Two-sided bounds on the π ionization energies of acenaphthene

Acenaphthene, C₁₂H₁₀, has the SMILES c1cc2CCc3cccc(c1)c23, whose order numbers its heavy atoms. Its heavy atoms are held planar, with these (x, y, z) in Å and their images under x → −x and y → −y: C1 (0, 2.43, −1.32), C2 (0, 2.40, 0.10), C3 (0, 1.18, 0.74), C4 (0, 0.78, 2.21), C9 (0, −1.28, −2.09), C10 (0, 0, −1.46), C12 (0, 0, −0.05), H on C4 (0.88, 1.18, 2.73). The other hydrogens lie on the outer bisectors, with C–H = 1.09 Å. π means odd in x. Ĥ is the Coulomb Hamiltonian of 8 of its 14 valence π electrons (74 electrons in all are frozen) in 8 orbitals: π₄² π₅² π₆² π₇² of Hartree–Fock (RHF) in 6-31G, and the lowest 4 of the 7 virtual π combinations closest to the STO-3G space. Its rounded integrals define a finite-basis problem, not the continuum one. Energies are in eV, with totals counted from E(RHF) = −460.092 Eh. The Fock levels are π₄ −11.75 (18% each on C1 and C8), π₅ −10.06, π₆ −8.57 (22% on C12), π₇ −7.39 (18% each on C11 and C9), π₈ 4.75 (18% each on C3 and C6), π₉ 5.92 (22% on C10), π₁₀ 7.81 and π₁₁ 10.18. Percentages are uncertified weights of orbitals on atoms and, below, of vectors in excitations i → a of the RHF determinant (only the largest are listed).

ψ is the lowest of 900 ¹A₁ states (in C₂v). Bound the vertical ionization energies I₁ ≤ I₂ ≤ …, counted within each symmetry, to ²A₂ and ²B₁ states of C₁₂H₁₀⁺ in the same orbitals, with trial spaces of up to n + 1 holes and n particles (1h, 2h1p, …) and sharp floors under higher levels. Bounds are rounded outwards. Widths are taken from the printed bounds; other table entries, intermediate steps and diagnostics use unrounded values.

As exceptions, the intervals for I + ε and comparisons between bounds come from the printed numbers. In the tables, the Ritz value θ₁ is an upper bound, and so is rounded up.

A converged Temple bound fixes ψ's energy at −1.9511. Counted from there, Ritz values θ_j are upper bounds on I_j. Let W be the Gram matrix of their residuals, with W₁₁ = σ₁². Let β_m be level m + 1, rounded down after an untimed diagonalization and proved by a Cholesky factorization, so that I_(m+1) ≥ β_m. If θ_m < β_m, the eigenvalues of the m×m matrix θ_j δ_jk − W_jk/√((β_m − θ_j)(β_m − θ_k)) are lower bounds on I₁ to I_m (Lehmann; Temple for m = 1).

²A₂ has 1176 states, beginning with 90% π₇ hole, 78% π₄ hole, 67% π₇² → π₈ and 56% π₆ π₇ → π₉, and β₁ = 11.01, β₂ = 12.62 and β₃ = 15.52. The bare π₇ hole has θ = 7.394 + 1.951, and 23% of its variance is from 2h1p terms; its largest part is 9.5% π₅ π₆ π₇ → π₉ π₁₀. At 3h2p, θ₁ = 7.647, θ₂ = 11.203, W₁₁ = 3.459, W₂₂ = 5.481 and |W₁₂| = 0.1649. Temple gives I₁ ≥ 7.647 − 3.459/(11.01 − 7.647) ≈ 6.61. For m = 2 the diagonal is 7.647 − 3.459/4.973 = 6.95 and 11.203 − 5.481/1.417 = 7.33, and the coupling 0.1649/√(4.973×1.417) = 0.0621, so I₁ ≥ 6.94 and I₂ ≥ 7.34.
space | size | ms | θ₁ | σ₁ | I₁ ≥ (m = 1) | I₁ ≥ (m = 2) | I₁ ≥ (m = 3) | I₂ without β₁
1h | 2 | 2 | 9.35 | 5.92 | −11.71 | – | – | ≤ 13.70
2h1p | 34 | 2 | 8.78 | 5.05 | −2.63 | −129 | −5.10 | [3.50, 12.43]
3h2p | 206 | 4 | 7.65 | 1.86 | 6.61 | 6.94 | 5.15 | [7.34, 11.21]
4h3p | 588 | 20 | 7.59 | 1.27 | 7.11 | 7.26 | 7.38 | [10.59, 11.08]
5h4p | 970 | 87 | 7.5509 | 0.268 | 7.5301 | 7.5367 | 7.5418 | [10.994, 11.023]
6h5p | 1142 | 140 | 7.5500 | 0.139 | 7.5443 | 7.5461 | 7.5474 | [11.0126, 11.0205]
At 5h4p, m = 3 is 2.3 times as tight as Temple. At 3h2p, m = 3 is 2.4 times looser than Temple.

²B₁ has 1176 states, beginning with 90% π₆ hole, 87% π₅ hole, 48% π₆ π₇ → π₈ and 34% π₆ π₇ → π₈, and β₁ = 9.96, β₂ = 14.00 and β₃ = 14.71. The bare π₆ hole has θ = 8.574 + 1.951, and 19% of its variance is from 2h1p terms; its largest part is 12% π₅ π₆ π₇ → π₈ π₁₀. At 3h2p, Temple gives I₁ ≥ 8.769 − 1.886²/(9.96 − 8.769) ≈ 5.78.
space | size | ms | θ₁ | σ₁ | I₁ ≥ (m = 1) | I₁ ≥ (m = 2) | I₁ ≥ (m = 3) | I₂ without β₁
1h | 2 | 2 | 10.53 | 5.84 | – | −6.00 | – | [0.72, 12.01]
2h1p | 34 | 2 | 10.00 | 5.15 | – | 1.01 | – | [3.37, 11.38]
3h2p | 206 | 4 | 8.77 | 1.89 | 5.78 | 8.08 | −206 | [9.02, 10.10]
4h3p | 588 | 21 | 8.72 | 1.36 | 7.22 | 8.36 | 8.40 | [9.56, 10.02]
5h4p | 970 | 88 | 8.667 | 0.275 | 8.608 | 8.652 | 8.654 | [9.941, 9.963]
6h5p | 1142 | 140 | 8.6660 | 0.156 | 8.6470 | 8.6613 | 8.6618 | [9.9542, 9.9611]
At 4h3p, m = 3 is 4.7 times as tight as Temple. At 3h2p, m = 3 is 72 times looser than Temple.

The best bounds, including those from β, compare with Koopmans' theorem (ε is the Fock level, as rounded) as follows, for the distinct tabulated levels enclosed to within 2 eV:
state | largest part | I | width/I | Koopmans' −ε | I + ε
1 ²A₂ | 90% π₇ hole | [7.5474, 7.5500] | 0.034% | 7.39 | [0.1574, 0.1600]
1 ²B₁ | 90% π₆ hole | [8.6618, 8.6660] | 0.048% | 8.57 | [0.0918, 0.0960]
2 ²B₁ | 87% π₅ hole | [9.96, 9.9611] | 0.011% | 10.06 | [−0.1000, −0.0989]
2 ²A₂ | 78% π₄ hole | [11.0126, 11.0205] | 0.072% | 11.75 | [−0.7374, −0.7295]